The 5gδ level of PO²²⁺ at R = 1 bohr

An electron in ℝ³ has H = −½Δ − 15/r_A − 8/r_B in atomic units, with A and B fixed 1 apart. In ξ = r_A+r_B and η = r_B−r_A, 5gδ has axial angular momentum m = 2, no node in ξ and 2 nodes in η. We enclose the 5gδ eigenvalue E.

Bounds are rounded outwards (lower ones down, upper ones up). Gaps and percentages come from the printed numbers, unless stated otherwise.

At R = 0 the level is the 5g state of charge 23, at −529/50. 3dδ, 4fδ and 5gδ never cross, so at large R they end at −25/2 (n = 3 on A), −225/32 (n = 4 on A) and −9/2 (n = 5 on A), 5gδ with parabolic numbers n₁ = 0, n₂ = 2.

With E = −2p², 2r_Ar_B(H−E) splits into
X = −∂(ξ²−1)∂ + 4/(ξ²−1) + p²(ξ²−1) − 23ξ on ξ > 1 and Y = −∂(1−η²)∂ + 4/(1−η²) + p²(1−η²) − 7η on |η| < 1.
Let α be X's lowest eigenvalue, and β Y's third. Both grow with p, and they cancel at the p of 5gδ. So any p and λ with α ≥ λ ≥ −β prove E ≥ −2p², and the reverse inequalities prove the reverse.

For a lower bound take p = 2.34 and λ = −23.3, and put ν = 23/2p = 575/117 and x = 4.68(ξ−1). Expand in Laguerre functions, f = x e^(−x/2) Σ cₖLₖ⁽²⁾(x), whose squared norms go as the binomials C(k+2,2). X is the diagonal 9.36(k+3/2) − ν(ν−1) − 23, plus D†D with D = x d/dx + x/2 − 458/117, minus 9.36/(x+9.36). D†D is a sum of squares that link neighbouring k. The last term is −1 plus more squares, since f²x/(x+9.36) is the minimum of (f−d)² + xd²/9.36 over a second series d with coefficients dₖ. Dropping the squares that reach k ≥ 3 can only lower X + 23.3. It leaves a diagonal tail ≥ 22.1 and this form, exact in the proof and rounded here:
−5.898c₀² + 10.39c₁² + 76.93c₂² + (2.915c₀ + 3c₁)² + 3(1.915c₁ + 4c₂)² + (c₀ − d₀)² + 3(c₁ − d₁)² + 6(c₂ − d₂)² + 0.3205(d₀ − d₁)² + 1.282(d₁ − d₂)².
Gaussian elimination, here and below on the exact form, gives the pivots 1.32 (d₀), 2.84 (c₀), 4.50 (d₁), 5.33 (c₁), 6.84 (d₂), 30.3 (c₂). Each negative one counts an eigenvalue under λ, and with no negative pivot, α ≥ −23.3.

On series Σ (2l+1)uₗPₗ⁽²⁾(η) of associated Legendre functions, Y − 23.3 has the form Σ C(l+2,4)[(2l+1)(l²+l−30.3)uₗ² + 7(l+3)(uₗ−uₗ₊₁)² + 5.4756(l+3)(l+4)(uₗ−uₗ₊₂)²/(2l+3)]. Dropping the squares that reach l ≥ 8 leaves a tail ≥ 41.7 and this symmetric 6×6 band matrix:
l | diagonal | to l+1 | to l+2 | pivot
2 | −63.03 | −35 | −23.47 | −63.0
3 | −267.7 | −210 | −127.8 | −248
4 | −3.896 | −735 | −418.1 | 161
5 | 3769 | −1960 | −1061 | 1342
6 | 17435 | −4410 | – | 6667
7 | 54044 | – | – | 45296
With 2 negative pivots, β ≥ 23.3 and E ≥ −2(2.34)² ≥ −10.96.

For an upper bound keep every square, but set the coefficients with k ≥ 3 or l ≥ 8 to zero, which can only raise α and β. At p = 2.32, λ = −23.5 and ν = 575/116, X + 23.5 gives
−6.194c₀² + 9.258c₁² + 74.20c₂² + (2.957c₀ + 3c₁)² + 3(1.957c₁ + 4c₂)² + 6(0.9569c₂)² + (c₀ − d₀)² + 3(c₁ − d₁)² + 6(c₂ − d₂)² + 0.3233(d₀ − d₁)² + 1.293(d₁ − d₂)² + 3.233d₂²,
which is about −4.9 at (d₀, c₀, d₁, c₁, d₂, c₂) = (10, 14, −2, −5, 0, 1), so α < −23.5. Y − 23.5 gives Σ C(l+2,4)[(2l+1)(l²+l−30.5)uₗ² + 7(l+3)(uₗ−uₗ₊₁)² + 5.3824(l+3)(l+4)(uₗ−uₗ₊₂)²/(2l+3)]:
l | diagonal | to l+1 | to l+2 | pivot
2 | −64.43 | −35 | −23.07 | −64.4
3 | −276.9 | −210 | −125.6 | −258
4 | −38.41 | −735 | −411.0 | 121
5 | 3671 | −1960 | −1043 | 361
6 | 19507 | −4410 | – | −29116
7 | 66857 | – | – | 73015
With 3 negative pivots, β < 23.5 and E < −10.76.

Keeping N Laguerre and L Legendre terms, and tuning p, gives these bounds on E. The spreads are the distances between the two bounds on α, and on β, at the true p.
N | L | α spread | β spread | lower | upper | gap/(−E) | time
0 | 0 | – | – | −21.7 | none | – | 8 ms
2 | 4 | 1 | 3 | −12.5 | −10.6 | 18% | 10 ms
3 | 6 | 0.01 | 0.03 | −10.858 | −10.838 | 0.18% | 9 ms
4 | 8 | 5×10⁻⁷ | 3×10⁻⁵ | −10.841290 | −10.841274 | 0.00015% | 10 ms
4 | 10 | 5×10⁻⁷ | 1×10⁻⁸ | −10.84127502 | −10.84127477 | 2.3×10⁻⁶% | 10 ms
The first row, with no squares, solves 6p + 11.5/p − 132.25/p² = 11. With long cuts but one whole group of squares omitted, the bound is −14.8 without 7(1−η) (37% too low), −13.2 without D†D (22% too low), −12.8 without p²(1−η²) (18% too low) and −11.00 without the differences of the dₖ (1.5% too low).

Uncertified, the eigenfunctions of X and Y for 5gδ have ⟨ξ⟩ = 2.143, ⟨ξ²⟩ = 4.920, ⟨η⟩ = −0.047 and ⟨η²⟩ = 0.395. So ⟨1/r_A⟩ = 2(2.143 − 0.047)/(4.920 − 0.395) = 0.926, ⟨1/r_B⟩ = 2(2.143 + 0.047)/(4.920 − 0.395) = 0.968. Their unrounded values give ⟨−½Δ⟩ = 10.8 and, by the virial theorem, dE/dR = 0.043.

Changing the number of η nodes from 2, cuts that reach a gap of 0.01% before rounding give:
level | ξ, η nodes | p | N | L | E
3dδ | 0, 0 | 3.1 | 3 | 7 | [−19.828, −19.827]
4fδ | 0, 1 | 2.7 | 3 | 7 | [−14.954, −14.952]
5gδ | 0, 2 | 2.3 | 4 | 7 | [−10.842, −10.841]
6hδ | 0, 3 | 1.9 | 5 | 8 | [−7.5999, −7.5997]
7iδ | 0, 4 | 1.7 | 5 | 9 | [−5.5224, −5.5220]